Borromean windows of AABC and its parts, in Gaussian wells

Particles move in the three-dimensional continuum at zero total momentum, with H = Σkᵢpᵢ² + gΣxᵢⱼ v(rᵢⱼ), p = −i∇ and v(r) = −exp(−r²). Here k = ħ²/2m is 1 for A, 1/3 for B and 1 for C, and x is 0 for AA, 1 for AB, 1.1 for AC and 0.8 for BC. Like particles are bosons. For AAB, AAC, ABC and AABC, numbered as written, bound the critical g above which H has negative spectrum. Which can be bound while none of their parts is?

Bounds are rounded outwards (lower ones down, upper ones up), which can only narrow a proved window. The table's ratios come from the printed bounds, and are also rounded outwards.

Counting nodes at zero energy shows that p² + gv first binds at g₀ ∈ [2.684, 2.6841]. So a pair binds at g₀(kᵢ + kⱼ)/x, which is in [3.578, 3.579] for AB, [4.880, 4.881] for AC and [4.473, 4.474] for BC.
If the kinetic energy T is at least Σaᵢⱼpᵢⱼ², with each pᵢⱼ conjugate to rᵢⱼ, then H ≥ 0 for g ≤ g₀ min(a/x). The naive shares (kᵢ + kⱼ)/(number of bodies − 1) drop each pair's overall motion, and Hall and Post's (kᵢ + kⱼ)(mᵢ + mⱼ)/Σm do not. Better still, take a simplex with squared edges Dᵢⱼ, put (Dⱼₗ − Dᵢₗ)/2Dᵢⱼ of each spectator's pₗ into pᵢⱼ, match T whenever pᵢ = −pⱼ and the rest vanish, and tune D until a is nearly proportional to x. Shares and their equations are exact rationals, used unrounded, and decimals of a/x are rounded down. In the other direction, a trial state has negative energy above g = ⟨T⟩/⟨−Σxv⟩.

AAB. For AB, the naive a/x = 2/3 gives 1.789, and Hall and Post's 16/15 gives 2.862. Edges D₁₂ = 61 and D₁₃ = 35 give p₁₂ = (p₁ − p₂)/2 and p₁₃ = (p₁ − p₃)/2 − (13/35)p₂. Matching needs
a₁₂ + 1.5188 a₁₃ ≈ 2
(1/4) a₁₂ + 1.0165 a₁₃ ≈ 1.333
so T ≈ 0.01260 p₁₂² + 1.309 (p₁₃² + p₂₃²). Now a/x ≥ 1.308, and nothing binds up to 3.510. A Gaussian with ⟨r²⟩ ≈ (5.24, 3.00) has ⟨T⟩ ≤ 1.969 and ⟨Σxv⟩ ≤ −0.3849, so its energy is negative from g = 5.116.

AAC. For AC, the naive a/x = 10/11 gives 2.440, and Hall and Post's 40/33 gives 3.253. Edges D₁₂ = 38 and D₁₃ = 26 give p₁₂ = (p₁ − p₂)/2 and p₁₃ = (p₁ − p₃)/2 − (3/13)p₂. Matching needs
a₁₂ + (361/338) a₁₃ = 2
(1/4) a₁₂ + (725/676) a₁₃ = 2
so T = (4/363) p₁₂² + (676/363) (p₁₃² + p₂₃²). Now a/x ≥ 1.692, and nothing binds up to 4.541. A Gaussian with ⟨r²⟩ ≈ (4.39, 3.00) has ⟨T⟩ ≤ 2.800 and ⟨Σxv⟩ ≤ −0.4233, so its energy is negative from g = 6.615.

ABC. For AB, AC and BC, the naive a/x = (2/3, 10/11, 5/6) gives 1.789, and Hall and Post's (16/15, 8/11, 4/3) gives 1.952. Edges D₁₂ = 31, D₁₃ = 46 and D₂₃ = 37 give p₁₂ = (p₁ − p₂)/2 − (9/62)p₃, p₁₃ = (p₁ − p₃)/2 + (3/46)p₂ and p₂₃ = (p₂ − p₃)/2 + (15/74)p₁. Matching needs
a₁₂ + 0.1890 a₁₃ + 0.0884 a₂₃ ≈ 1.333
0.4162 a₁₂ + a₁₃ + 0.4938 a₂₃ ≈ 2
0.1259 a₁₂ + 0.3195 a₁₃ + a₂₃ ≈ 1.333
so T ≈ 1.041 p₁₂² + 1.155 p₁₃² + 0.8332 p₂₃². Now a/x ≥ (1.041, 1.050, 1.041), and nothing binds up to 2.794. A Gaussian with ⟨r²⟩ ≈ (2.61, 3.66, 2.96) has ⟨T⟩ ≤ 2.242 and ⟨Σxv⟩ ≤ −0.5486, so its energy is negative from g = 4.087.

AABC. For AB, AC and BC, the naive a/x = (4/9, 20/33, 5/9) gives 1.192, and Hall and Post's (8/9, 20/33, 10/9) gives 1.626. Edges D₁₂ = 88, D₁₃ = 54, D₁₄ = 72 and D₃₄ = 49 give p₁₂ = (p₁ − p₂)/2, p₁₃ = (p₁ − p₃)/2 − (17/54)p₂ − (23/108)p₄, p₁₄ = (p₁ − p₄)/2 − (1/9)p₂ − (5/144)p₃ and p₃₄ = (p₃ − p₄)/2 + (9/49)(p₁ + p₂). Matching needs
a₁₂ + 1.3278 a₁₃ + 0.7469 a₁₄ ≈ 2
(1/4) a₁₂ + 1.0343 a₁₃ + 0.2918 a₁₄ + 0.1001 a₃₄ ≈ 1.333
(1/4) a₁₂ + 0.5187 a₁₃ + 1.1512 a₁₄ + 0.4674 a₃₄ ≈ 2
0.1648 a₁₃ + 0.4330 a₁₄ + a₃₄ ≈ 1.333
so T ≈ 0.006990 p₁₂² + 0.9290 (p₁₃² + p₂₃²) + 1.017 (p₁₄² + p₂₄²) + 0.7400 p₃₄². Now a/x ≥ (0.9290, 0.9242, 0.9250), and nothing binds up to 2.480. A Gaussian with ⟨r²⟩ ≈ (4.48, 2.78, 3.63, 2.53) has ⟨T⟩ ≤ 3.429 and ⟨Σxv⟩ ≤ −0.9449, so its energy is negative from g = 3.629.

Sums of correlated Gaussians (their number and time in brackets) give upper bounds. A cluster also has negative spectrum once any part of it does, which gives the better upper bound 3.579 for AAB (from AB). The last column is the critical g relative to the g at which one of the cluster's pairs first binds, so it is at most 1.
cluster | critical g ≥ | ≤, small basis | ≤, large basis | ratio
AAB | 3.510 | 3.589 (8, 0.1 s) | 3.581 (32, 1.2 s) | [0.980, 1.000]
AAC | 4.541 | 4.891 (8, 0.1 s) | 4.845 (32, 0.8 s) | [0.930, 0.993]
ABC | 2.794 | 3.373 (8, 0.1 s) | 3.326 (32, 0.5 s) | [0.780, 0.930]
AABC | 2.480 | 3.074 (10, 0.2 s) | 3.053 (48, 4.1 s) | [0.692, 0.854]
For AAB no window below the pair's 3.578 is proved. AAC is bound with no bound part for 4.845 < g ≤ 4.880. ABC is bound with no bound part for 3.326 < g ≤ 3.578. AABC has negative spectrum before any pair does, but ABC is only excluded up to 2.794, so which of them binds first is undecided.